Ground-space overlaps and the gap of a 4-state chain with a matrix-product ground state

On an infinite chain with the states |0⟩, |1⟩, |2⟩, |3⟩, Ω has amplitudes ⋯A(s₁)A(s₂)⋯, where
A(0) = [[1,0], [0,−1]]
A(1) = [[1,−1], [1,2]]
A(2) = [[0,1], [2,0]]
A(3) = [[1,1], [1,1]]
In H = Σhᵢ, each h projects 2 adjacent sites on the kernel of their density matrix in Ω. Bound the bulk gap Δ.

All bounds are rounded outwards (lower ones down, upper ones up). Percentages come from the printed bounds.

The entries of A(s₁)A(s₂) give the 2-site states that occur in Ω:
(1,1): |00⟩ + |01⟩ + |03⟩ + |10⟩ − 2|12⟩ + |21⟩ + 2|22⟩ + |23⟩ + |30⟩ + 2|31⟩ + 2|32⟩ + 2|33⟩
(1,2): −|01⟩ + |02⟩ + |03⟩ + |10⟩ − 3|11⟩ + |12⟩ − |20⟩ + 2|21⟩ + |23⟩ − |30⟩ + |31⟩ + |32⟩ + 2|33⟩
(2,1): −|01⟩ − 2|02⟩ − |03⟩ + |10⟩ + 3|11⟩ + 4|12⟩ + 3|13⟩ + 2|20⟩ + 2|21⟩ + 2|23⟩ + |30⟩ + 2|31⟩ + 2|32⟩ + 2|33⟩
(2,2): |00⟩ − 2|01⟩ − |03⟩ − 2|10⟩ + 3|11⟩ + |12⟩ + 3|13⟩ − 2|21⟩ + 2|22⟩ + 2|23⟩ − |30⟩ + |31⟩ + |32⟩ + 2|33⟩
They span 4 of 16 dimensions. Products of length 1 span all 2×2 matrices and 2 sites have exactly 4 zero-energy states. So on any longer stretch those differ only by their end indices, and Ω is the infinite chain's only one.

Lower bounds. Let εₘ be the least nonzero level of m consecutive terms with open ends. Terms more than 1 apart commute, so their products are ≥ 0, and ‖h‖ ≤ 1. Squaring the block and adding its translates, as Knabe did, then gives Δ ≥ (mεₘ − 1)/(m − 1), which no length below makes positive. Gosset and Mozgunov's weights j(m + 1 − j) on the terms give (25/21)(ε₄ − 1/5) at m = 4. A semidefinite program also finds a γ for which H² − γH splits into positive m-term pieces and positive distant products, so Δ ≥ γ.
m | largest matrix | εₘ ≥ | Gosset–Mozgunov | unknowns in the program | γ | seconds
2 | 64 | 0.3425 | none | 78 | 0.204 | 0.05
3 | 256 | 0.2684 | none | 1830 | 0.2360 | 6
4 | 1024 | 0.2476 | 0.0566 | – | not run | 1

The transfer map E(X) = ΣA(s)XA(s)ᵀ is [[3,0,0,3], [2,2,2,−1], [2,2,2,−1], [6,3,3,6]] on X₁₁,X₁₂,X₂₁,X₂₂. From x(x − 9)(x² − 4x + 6) = 0 its top eigenvalue is λ = 9, with left eigenvector L = [[7,3], [3,5]] and right R = diag(1, 2). The next in modulus is 2.449e^(±0.20πi), so the correlation length is 0.768.

Inner products of n-site ground states are entries of Eⁿ:
E²: [[27,9,9,27], [8,5,5,−4], [8,5,5,−4], [66,30,30,48]]
E³: [[279,117,117,225], [20,8,8,−10], [20,8,8,−10], [606,264,264,426]]
E⁴: [[2655,1143,1143,1953], [32,2,2,−16], [32,2,2,−16], [5430,2334,2334,3846]]
E⁵: [[24255,10431,10431,17397], [8,−40,−40,−4], [8,−40,−40,−4], [48702,20874,20874,34698]]
They fix δ = ‖G_XY G_YZ − G_XYZ‖, where G projects on the zero-energy states of adjacent stretches X, Y, Z. Following Fannes, Nachtergaele and Werner, cover the chain by blocks XY of m terms, s = |X| = |Z| sites apart. Each is at least εₘ(1 − G), and those projectors add up to an operator with gap at least 1 − 2δ. Averaging over the s placements gives Δ ≥ (s/m)εₘ(1 − 2δ):
2+1+2 sites: δ ≤ 0.627, no bound
2+2+2 sites: δ ≤ 0.239, Δ ≥ (2/3)·0.2684·0.522 ≥ 0.0934
3+2+3 sites: δ ≤ 0.229, Δ ≥ (3/4)·0.2476·0.542 ≥ 0.100
Nachtergaele's martingale method instead sorts an excitation by the leftmost site Z at which it leaves the ground space. If YZ has n sites and m terms, X is infinite and δ√n < 1, then Δ ≥ εₘ(1 − δ√n)²/m:
∞+2+1 sites: δ ≤ 0.229, δ√3 ≤ 0.397, Δ ≥ 0.3425·0.603²/2 ≥ 0.0622
∞+3+1 sites: δ ≤ 0.0651, δ√4 ≤ 0.131, Δ ≥ 0.2684·0.869²/3 ≥ 0.0675
∞+4+1 sites: δ ≤ 0.0133, δ√5 ≤ 0.03, Δ ≥ 0.2476·0.97²/4 ≥ 0.0582

One site has density matrix [[17,−4,0,−6], [−4,48,14,30], [0,14,34,36], [−6,30,36,54]]/153. A single mode Σₓe^(ikx)(Oₓ − ⟨O⟩)Ω is orthogonal to Ω, so Δ is at most its energy f/S, where f and S are the Fourier sums over all x of ⟨O₀†HOₓ⟩ and of the connected Cₓ = ⟨O₀†Oₓ⟩. Cₓ and S come from unrounded values. The 9 best distinct bounds from the |s⟩⟨t|, with k the best multiple of π/2 or π/3 for each O:
O | ⟨O⟩ | C₀, C₁, C₂ | f | k | S | Δ ≤
|0⟩⟨2| | 0 | 2/9, −2/81, 0 | 0.328 − 0.0394 cos k | π | 22/81 | 1.36
|1⟩⟨0| | −4/153 | 0.110, 0.0197, −0.0116 | 0.117 + 0.0215 cos k | π/3 | 358/2295 | 0.819
|1⟩⟨1| | 16/51 | 560/2601, 11/867, 0.00470 | 0.304 − 0.0286 cos k | 0 | 0.253 | 1.09
|1⟩⟨2| | 14/153 | 0.214, 0.0163, 14/7803 | 0.2379 − 0.01257 cos k | 0 | 0.2477 | 0.910
|1⟩⟨3| | 10/51 | 818/2601, 244/7803, −0.00165 | 0.3622 + 0.02702 cos k | 0 | 0.3706 | 1.06
|2⟩⟨0| | 0 | 1/9, −2/81, 0 | 0.148 − 0.0451 cos k | π | 13/81 | 1.21
|2⟩⟨1| | 14/153 | 0.305, 0.0163, 14/7803 | 0.408 − 0.0229 cos k | 0 | 0.339 | 1.14
|3⟩⟨2| | 4/17 | 434/2601, 0.0202, 0.0102 | 0.269 + 0.0132 cos k | 0 | 0.235 | 1.21
|3⟩⟨3| | 6/17 | 66/289, 28/867, 184/7803 | 0.3245 − 0.001190 cos k | 0 | 0.3603 | 0.898
Optimizing a plane wave of one tensor that replaces the A's on 1, 2, 3, 4 sites (12, 48, 192, 768 parameters, 3 s) gives Δ ≤ 0.2437, 0.2413, 0.2410, 0.2410 at k = 0.

So 0.2360 ≤ Δ ≤ 0.2410, a width of 2.1% of the upper bound. Overlapping blocks reach 41% of the upper bound, and the martingale method 28%.